Casimir bounds for V₁₆ as a 16-site fragment of the face-centred cubic lattice

All 16 sites are V⁴⁺ (s = 1/2). H = Σ J Sᵢ·Sⱼ over 32 bonds (model values, cm⁻¹):
J = 20 on 1–2, 1–4, 2–4, 2–5, 2–7, 2–9, 3–6, 3–8, 4–7, 4–8, 4–9, 4–10, 5–7, 6–8, 7–8, 7–9, 7–13, 8–10, 8–13, 8–15, 9–10, 9–11, 9–13, 9–14, 10–12, 10–13, 10–15, 11–14, 12–15, 13–15, 13–16, 15–16
Bound E₀, the lowest of its 65,536 energies, by splitting H into solvable pieces.

Bounds are rounded outwards (lower ones down, upper ones up). Gaps, the slack and its shares come from the printed numbers.

If H is a sum of pieces, E₀ is at least the sum of their lowest eigenvalues. S(A) sums the spins on the sites A, so S(A)² = Σ s(s+1) + 2Σ Sᵢ·Sⱼ. Two such spins of sizes a and b, coupled to c (written a ⊗ b → c), have S(A)·S(B) = [c(c+1) − a(a+1) − b(b+1)]/2. Images are under the 16 symmetries generated by (11 14), (3 6), (1 5)(4 7)(10 13)(12 16) and (1 12)(2 15)(3 11)(4 10)(5 16)(6 14)(7 13)(8 9).

Minimizing each bond, E₀ ≥ −32×20×(1/2)×(1/2 + 1) = −480. That would need S₈·S(3,4,6,7,10,13,15) = −7×0.75 = −5.25, below its minimum −2.25.

A star is a site with some of its neighbours. A linear program shares the couplings among stars:
  10 S₈·S(3,4,6,7,10,13,15) ≥ −10×(1/2)×(7/2 + 1) = −22.5; likewise S₉·S(2,4,7,10,11,13,14)
  10 S₄·S(1,2,7,8,9,10) ≥ −10×(1/2)×(3 + 1) = −20 [4 images]
  10 S₂·S(1,4,5,7,9) ≥ −10×(1/2)×(5/2 + 1) = −17.5; likewise S₁₅·S(8,10,12,13,16)
  10 S₁·S(2,4) ≥ −10×(1/2)×(1 + 1) = −10; likewise S₅·S(2,7), S₁₂·S(10,15) and S₁₆·S(13,15)
  10 S₃·S(6,8) ≥ −10×(1/2)×(1 + 1) = −10; likewise S₆·S(3,8), S₁₁·S(9,14) and S₁₄·S(9,11)
Pairs in several pieces get their full J: 2×10 = 20 on 1–2, 1–4, 2–4, 2–9, 3–6, 3–8, 4–7, 4–8, 4–9, 4–10 (and pairs equivalent by symmetry). So E₀ ≥ −2×22.5 − 4×20 − 2×17.5 − 4×10 − 4×10 = −240. No weights do better: ⟨Sᵢ·Sⱼ⟩ = −0.5 on 1–2, 1–4, 3–6, 3–8, 4–10; −0.25 on 2–4, 2–9, 4–7, 4–8, 4–9 (and images) obeys all such inequalities at this energy. But it makes S(3,6,8)² = 2.25 + 2×(−3×0.5) = −0.75, below its minimum 0.75.

Adding triangles and tetrahedra:
  5 S₄·S(1,7,9) ≥ −5×(1/2)×(3/2 + 1) = −6.25; likewise S₇·S(4,5,9), S₁₀·S(8,12,13) and S₁₃·S(8,10,16)
  7.5 S(1,2,4)² ≥ 7.5×(1/2)×(3/2) = 5.625; likewise S(2,5,7)², S(10,12,15)² and S(13,15,16)²
  5 S₂·S(1,9) ≥ −5×(1/2)×(1 + 1) = −5; likewise S₂·S(5,9), S₁₅·S(8,12) and S₁₅·S(8,16)
  2.5 S(2,4,9)² ≥ 2.5×(1/2)×(3/2) = 1.875; likewise S(2,7,9)², S(8,10,15)² and S(8,13,15)²
  10 S(3,6,8)² ≥ 10×(1/2)×(3/2) = 7.5; likewise S(9,11,14)²
  5 S(4,7,8)² ≥ 5×(1/2)×(3/2) = 3.75; likewise S(9,10,13)²
  5 S(4,8,10)² ≥ 5×(1/2)×(3/2) = 3.75; likewise S(4,9,10)², S(7,8,13)² and S(7,9,13)²
Pairs in several pieces get their full J: 15 + 5 = 20 on 1–2, 1–4, 2–4; 4×5 = 20 on 2–9; 10 + 2×5 = 20 on 4–7, 4–9; 2×10 = 20 on 4–8, 4–10 (and pairs equivalent by symmetry). Subtract the squares' s(s+1) terms, 270×0.75 = 202.5. So E₀ ≥ −4×6.25 + 4×5.625 − 4×5 + 4×1.875 + 2×7.5 + 2×3.75 + 4×3.75 − 202.5 = −180. Bicliques such as S(4,13)·S(7,8,9,10) gain nothing.

S(A)², S(B)² and S(A)·S(B) commute, so mixed pieces are solvable too, bonded or not:
  −(20/3) S(2,15)·S(4,7,10,13) + (10/3) S(4,7,10,13)² is least at 1 ⊗ 1 → 2: −(20/3)×1 + (10/3)×2 = 0
  20 S₈·S(4,7,10,13,15) + (10/3) S(4,7,10,13,15)² is least at 1/2 ⊗ 3/2 → 1: 20×(−5/4) + (10/3)×(15/4) = −25/2 [2 images]
  10 S(1,2,4)² ≥ 10×(1/2)×(3/2) = 15/2; likewise S(2,5,7)², S(10,12,15)² and S(13,15,16)²
  10 S(3,6,8)² ≥ 10×(1/2)×(3/2) = 15/2; likewise S(9,11,14)²
  −20 S₄·S₁₃ ≥ −20×(1/2)×(1/2) = −5; likewise S₇·S₁₀
Pairs in several pieces get their full J: 20 + 20/3 − 20/3 = 20 on 2–4; 20/3 − 20/3 = 0 on 2–10; 3×20/3 = 20 on 4–7, 4–10; 3×20/3 − 20 = 0 on 4–13 (and pairs equivalent by symmetry). Subtract the squares' s(s+1) terms, (680/3)×(3/4) = 170. So E₀ ≥ −2×25/2 + 4×15/2 + 2×15/2 − 2×5 − 170 = −160.

Any state's mean energy bounds E₀ from above. A collinear state with 4, 5, 8, 9, 12, 13 down frustrates 1–2, 2–7, 3–6, 4–8, 4–9, 8–13, 9–13, 10–15, 11–14, 15–16 and gives −22×5 + 10×5 = −60. In a coupled state Sᵢ acts as gᵢS(A) (projection theorem), with g = 1 at first. Joining A to B adds the energy K times the product S(A)·S(B), where K = Σ J gᵢgⱼ over the bonds between them:
  Align S(1,9) to 1: g = 1/2.
  Align S(4,13) to 1: g = 1/2.
  Align S(8,16) to 1: g = 1/2.
  S₁₀ with S₁₂, 1/2 ⊗ 1/2 → 0: product (0 − 0.75 − 0.75)/2 = −0.75, K = 20, energy −15.
  S₃ with S₆, 1/2 ⊗ 1/2 → 0: product (0 − 0.75 − 0.75)/2 = −0.75, K = 20, energy −15.
  S(1,9) with S₂, 1 ⊗ 1/2 → 1/2: product (0.75 − 2 − 0.75)/2 = −1, K = 2×20×(1/2) = 20, energy −20; g scales by (2 − 1)/0.75 = 4/3 and −1/3.
  S(8,16) with S₁₅, 1 ⊗ 1/2 → 1/2: product (0.75 − 2 − 0.75)/2 = −1, K = 2×20×(1/2) = 20, energy −20; g scales by (2 − 1)/0.75 = 4/3 and −1/3.
  S₁₁ with S₁₄, 1/2 ⊗ 1/2 → 0: product (0 − 0.75 − 0.75)/2 = −0.75, K = 20, energy −15.
  S₅ with S₇, 1/2 ⊗ 1/2 → 0: product (0 − 0.75 − 0.75)/2 = −0.75, K = 20, energy −15.
  S(1,2,9) with S(8,15,16), 1/2 ⊗ 1/2 → 1: product (2 − 0.75 − 0.75)/2 = 0.25, K = 0, energy 0; g scales by 1/2 and 1/2.
  S(1,2,8,9,15,16) with S(4,13), 1 ⊗ 1 → 0: product (0 − 2 − 2)/2 = −2, K = 6×20×(1/3)×(1/2) + 2×20×(−1/6)×(1/2) = 50/3, energy −100/3.
So E₀ ≤ −4×15 − 2×20 − 100/3 = −400/3, with S = 0.

method | certified E₀ | relative gap to −142.78
32 bonds | ≥ −480.00 | 236%
+ 528 stars | ≥ −240.00 | 68%
+ 22 triangles and tetrahedra | ≥ −180.00 | 26%
+ 60 bicliques | ≥ −180.00 | 26%
11 pieces as above | ≥ −160.00 | 12%
best mixed pieces found on pairs, ≤ 6 connected sites, stars or bicliques (0.5 s) | ≥ −159.25 | 12%
SDP, ⟨O†O⟩ ≥ 0 for O linear in the spins (32 moments, <0.1 s) | ≥ −240.20 | 68%
SDP, O quadratic (939 moments, 1 s) | ≥ −147.56 | 3.3%
collinear | ≤ −60.00 | 58%
coupled | ≤ −133.33 | 6.6%
matrix-product state (20 multiplets kept, S = 0, 1 s) | ≤ −142.78 | 0

Uncertified ⟨Sᵢ·Sⱼ⟩, averaged over images, in the matrix-product state (coupled state in brackets): −0.268 (−0.250) on 1–2, −0.583 (−0.542) on 1–4, 0.150 (0.083) on 2–4, −0.503 (−0.500) on 2–9, −0.750 (−0.750) on 3–6, 0.000 (0.000) on 3–8, −0.064 (0.000) on 4–7, −0.161 (−0.167) on 4–8, −0.225 (−0.167) on 4–9, −0.081 (0.000) on 4–10. The last split's slack, −142.78 + 160 = 17.22, divides among its pieces by how far their means in that state (from unrounded correlations) exceed their minima:
piece | mean | minimum | share with images
20 S₈·S(4,7,10,13,15) + (10/3) S(4,7,10,13,15)² | −9.7 | −12.5 | 33%
−20 S₄·S₁₃ | −2.78 | −5 | 26%
10 S(1,2,4)² | 8.49 | 7.5 | 23%
−(20/3) S(2,15)·S(4,7,10,13) + (10/3) S(4,7,10,13)² | 3.2 | 0 | 19%
10 S(3,6,8)² | 7.5 | 7.5 | 0%
Rounding makes the shares total 101%.